Proving Temple's hypothesis for ¹A′, ³A′ and ³A″ in LiH₂³⁺ (triangle with sides R and 3R/2 at 60°, R = 1.25 bohr)

Two electrons move in the continuum around fixed nuclei: Li is a distance R from H(1) and H(2) is 3R/2 from it, at an angle of 60°, where R = 1.25. In atomic units Ĥ = h₁ + h₂ + 1/r₁₂, with h = −∇²/2 − 3/r_Li − 1/r_H(1) − 1/r_H(2). Energies omit the nuclear repulsion, 3/1.25 + 3/1.6536 + 1/1.875 ≈ 4.748. The point group is Cs, with Li at (−0.32, 0.31, 0), H(1) at (−0.32, −0.94, 0) and H(2) at (1.30, 0, 0). In each of the sectors ¹A′ (totally symmetric), ³A′ and ³A″ (transforming like z), the levels are E₀ ≤ E₁ ≤ …, with each multiplet counted once. How much repulsion must a bound on E₁ keep for Temple's inequality to bound E₀?

Bounds are rounded outwards (lower ones and ρ down, upper ones up). Gaps and widths come from the printed numbers, and the gaps are rounded up.

For a normalized ψ of K symmetrized correlated Gaussians, λ = ⟨Ĥ⟩ is an upper bound and r = (Ĥ − λ)ψ is the residual. If λ < ρ ≤ E₁, then (Ĥ − E₀)(Ĥ − ρ) ≥ 0, which gives Temple's E₀ ≥ λ − ‖r‖²/(ρ − λ). Even with half its kinetic energy, h is certified to stay above −11. So with T the electrons' kinetic energy and any s > 0, Ĥ + c ≥ (T + s)/2 for c = 22 + s/2. Dividing the product by Ĥ + c discounts the residual's short wavelengths, and gives the weighted bound E₀ ≥ λ − μ(ρ + c)/(ρ − λ) for a certified μ ≥ 2⟨r|(T + s)⁻¹|r⟩. Both norms are rounded up far enough to cover the rounding of λ.

The states of h below −0.58 are counted by the eigenvalues above 1 of its Birman–Schwinger kernel. Expanding that in 1950 Sturmians, with a bound on the rest, shows that eigenvalue number 31 is at most 0.958, so there are only 30: 20×a′ + 10×a″. Gaussian orbitals |i⟩ approximate those, and 11×a′ + 4×a″ more, marked °, allow for correlation. Bounds on their residuals prove h ≥ Σ eᵢ|i⟩⟨i| − 0.58(1 − P), where P projects on all 45. These are the main ones used below, with their radius about the centre of charge, their mean inverse distance from each kind of centre (which shows where they sit) and their e:

orbital | √⟨r²⟩ | ⟨1/r_Li⟩ | ⟨1/r_H(1)⟩ | ⟨1/r_H(2)⟩ | e
1a′ | 0.710 | 2.98 | 0.83 | 0.62 | −5.926
2a′ | 1.31 | 0.95 | 1.18 | 0.84 | −2.891
3a′ | 1.44 | 0.81 | 0.87 | 0.95 | −2.600
1a″ | 1.52 | 0.86 | 0.66 | 0.55 | −2.252
4a′ | 2.0 | 0.85 | 0.52 | 0.43 | −2.002
5a′ | 2.1 | 0.64 | 0.57 | 0.75 | −1.549
6a′ | 2.4 | 0.53 | 0.57 | 0.54 | −1.412
2a″ | 2.4 | 0.51 | 0.45 | 0.52 | −1.320
3a″ | 2.5 | 0.49 | 0.51 | 0.42 | −1.286
8a′ | 2.8 | 0.47 | 0.47 | 0.42 | −1.272
9a′ | 3.1 | 0.43 | 0.43 | 0.41 | −1.205
4a″ | 3.3 | 0.43 | 0.37 | 0.33 | −1.120
8a″ | 4.7 | 0.29 | 0.27 | 0.29 | −0.750
12a″° | 2.6 | 0.78 | 0.60 | 0.63 | −0.198
30a′° | 1.3 | 1.49 | 1.67 | 0.87 | 1.364

Without repulsion a configuration has its bare energy, the sum of its e. A state with an electron outside P is only known to lie above −5.926 − 0.58 = −6.506, a ceiling on every bound from these orbitals. Bazley's projection restores part of the repulsion: by Cauchy–Schwarz, 1/r₁₂ is at least the operator that is (Q r₁₂ Q)⁻¹ on a set Q of configurations and 0 elsewhere, so that replacement lowers every level. A bound is set either by an eigenvalue of the matrix inside Q or by something left outside. Q starts from the lowest two configurations. Each later step adds the lowest one outside if that holds the bound down, and otherwise the one that gains most at that step. The first few give a certificate: with their bare energies D on a diagonal and a rounded matrix M ≥ Q r₁₂ Q, completing squares in D + M⁻¹ − x leaves as many negative ones as there are eigenvalues below x. That is done with the exact M⁻¹ and shown rounded, without terms under 0.0005, and rounding M and x can leave it a little below the table's row for the same configurations. The conclusions use each table's last row, and not these short certificates. Each table also shows how far below λ the two bounds on E₀ fall with that ρ, rounded up.

¹A′ has 31·32/2 (a′⊗a′) + 14·15/2 (a″⊗a″) = 601 configurations. With K = 256 (48 s), λ = −10.1418648, ‖r‖² = 0.306, s = 5, c = 24.5 and μ = 1.65×10⁻⁶.

added to Q | its bare energy | ρ set by | ρ | ρ − λ | Temple gap | weighted gap
nothing |  | 1a′ 2a′ | −8.817 | 1.3248648 | 0.231 | 0.0000196
(1a′)² | −5.926 − 5.926 = −11.852 | 1a′ 2a′ | −8.817 | 1.3248648 | 0.231 | 0.0000196
1a′ 2a′ | −5.926 − 2.891 = −8.817 | 1a′ 3a′ | −8.526 | 1.6158648 | 0.190 | 0.0000164
1a′ 3a′ | −5.926 − 2.600 = −8.526 | Q's matrix | −8.094 | 2.0478648 | 0.150 | 0.0000133
1a′ 6a′ | −5.926 − 1.412 = −7.338 | Q's matrix | −8.084 | 2.0578648 | 0.149 | 0.0000132
1a′ 8a′ | −5.926 − 1.272 = −7.198 | Q's matrix | −8.077 | 2.0648648 | 0.149 | 0.0000132
1a′ 30a′° | −5.926 + 1.364 = −4.562 | Q's matrix | −8.071 | 2.0708648 | 0.148 | 0.0000131
all 601 |  | Q's matrix | −7.982 | 2.1598648 | 0.142 | 0.0000127

Dropping the repulsion already gives ρ > λ. For the first three, with x = −8.095:

rows of M | rows of M⁻¹, to four decimals | diagonal of D + M⁻¹ − x
0.735  −0.170  0.016 | 1.3988  0.1650  −0.0061 | −2.3582
−0.170  1.438  −0.081 | 0.1650  0.7170  0.0373 | −0.0050
0.016  −0.081  1.485 | −0.0061  0.0373  0.6755 | 0.2445

The quadratic form is about −2.358(v₁ − 0.070v₂ + 0.003v₃)² + 0.245(v₃ + 0.151v₂)² + 0.0010v₂². Outside Q nothing is below 1a′ 4a′ at −7.928, so E₁ ≥ −8.095, against the table's −8.094.

³A′ has 31·30/2 (a′⊗a′) + 14·13/2 (a″⊗a″) = 556 configurations. With K = 256 (51 s), λ = −8.10240, ‖r‖² = 0.364, s = 5, c = 24.5 and μ = 1.64×10⁻⁵.

added to Q | its bare energy | ρ set by | ρ | ρ − λ | Temple gap | weighted gap
nothing |  | 1a′ 3a′ | −8.526 | −0.42360 | no bound | no bound
1a′ 2a′ | −5.926 − 2.891 = −8.817 | Q's matrix | −8.174 | −0.07160 | no bound | no bound
1a′ 3a′ | −5.926 − 2.600 = −8.526 | 1a′ 4a′ | −7.928 | 0.17440 | 2.09 | 0.00156
1a′ 4a′ | −5.926 − 2.002 = −7.928 | Q's matrix | −7.893 | 0.20940 | 1.74 | 0.00131
1a′ 9a′ | −5.926 − 1.205 = −7.131 | Q's matrix | −7.882 | 0.22040 | 1.66 | 0.00124
3a′ 4a′ | −2.600 − 2.002 = −4.602 | Q's matrix | −7.877 | 0.22540 | 1.62 | 0.00121
1a′ 5a′ | −5.926 − 1.549 = −7.475 | Q's matrix | −7.874 | 0.22840 | 1.60 | 0.00120
all 556 |  | Q's matrix | −7.831 | 0.27140 | 1.35 | 0.00101

In this order it takes two configurations to lift ρ above λ. For the first three, with x = −7.895:

rows of M | rows of M⁻¹, to four decimals | diagonal of D + M⁻¹ − x
1.555  −0.065  −0.103 | 0.6466  0.0256  0.0373 | −0.2754
−0.065  1.590  0.037 | 0.0256  0.6302  −0.0118 | −0.0008
−0.103  0.037  1.759 | 0.0373  −0.0118  0.5709 | 0.5379

The quadratic form is about 0.538(v₃ + 0.069v₁ − 0.022v₂)² − 0.278(v₁ − 0.095v₂)² + 0.0015v₂². Outside Q nothing is below 1a′ 5a′ at −7.475, so E₁ ≥ −7.895, against the table's −7.893.

³A″ has 31·14 (a′⊗a″) = 434 configurations. With K = 256 (89 s), λ = −7.463025, ‖r‖² = 0.361, s = 5, c = 24.5 and μ = 1.45×10⁻⁵.

added to Q | its bare energy | ρ set by | ρ | ρ − λ | Temple gap | weighted gap
nothing |  | 1a′ 2a″ | −7.246 | 0.217025 | 1.67 | 0.001153
1a′ 1a″ | −5.926 − 2.252 = −8.178 | 1a′ 2a″ | −7.246 | 0.217025 | 1.67 | 0.001153
1a′ 2a″ | −5.926 − 1.320 = −7.246 | 1a′ 3a″ | −7.212 | 0.251025 | 1.44 | 0.000999
1a′ 3a″ | −5.926 − 1.286 = −7.212 | 1a′ 4a″ | −7.046 | 0.417025 | 0.866 | 0.000607
1a′ 4a″ | −5.926 − 1.120 = −7.046 | Q's matrix | −6.827 | 0.636025 | 0.568 | 0.000403
1a′ 8a″ | −5.926 − 0.750 = −6.676 | Q's matrix | −6.821 | 0.642025 | 0.563 | 0.000400
1a′ 12a″° | −5.926 − 0.198 = −6.124 | Q's matrix | −6.817 | 0.646025 | 0.559 | 0.000397
all 434 |  | Q's matrix | −6.802 | 0.661025 | 0.547 | 0.000389

Dropping the repulsion already gives ρ > λ. For the first three, with x = −6.828:

rows of M | rows of M⁻¹, to four decimals | diagonal of D + M⁻¹ − x
1.559  −0.201  −0.067 | 0.6491  0.0537  0.0181 | −0.7009
−0.201  2.432  −0.004 | 0.0537  0.4156  0.0022 | −0.0024
−0.067  −0.004  2.412 | 0.0181  0.0022  0.4151 | 0.0311

The quadratic form is about −0.701(v₁ − 0.077v₂ − 0.026v₃)² + 0.0316(v₃ + 0.113v₂)² + 0.0013v₂². Outside Q nothing is below 1a′ 4a″ at −7.046, so E₁ ≥ −7.046.

Below, E₀ is enclosed by λ and the smallest gap. Separate Ritz calculations bound E₁ from above. The width of E₀'s enclosure is given relative to the ionization energy (the ion's ground energy, from a separate trial function, less this level's upper bound: −5.923 + 10.141 = 4.218 for ¹A′, −5.923 + 8.102 = 2.179 for ³A′, −5.923 + 7.463 = 1.540 for ³A″).

sector | leading configurations of E₀ → E₁ (uncertified) | E₀ | width | E₁ | E₁ − E₀
¹A′ | (1a′)² (96%) → 1a′ 2a′ (88%) | [−10.1418775, −10.1418648] | 0.00030% | [−7.982, −7.943] | [2.159, 2.199]
³A′ | 1a′ 2a′ (96%) → 1a′ 3a′ (96%) | [−8.10341, −8.10240] | 0.046% | [−7.831, −7.817] | [0.271, 0.287]
³A″ | 1a′ 1a″ (95%) → 1a′ 2a″ (87%) | [−7.463414, −7.463025] | 0.025% | [−6.802, −6.787] | [0.661, 0.677]

The second Ritz value of ψ's Gaussians, −7.932 in ¹A′, −7.806 in ³A′ and −6.739 in ³A″, is above E₁ and would be a false ρ. The lowest triplet is ³A′, as the same methods give ³A″ ≥ −7.463414.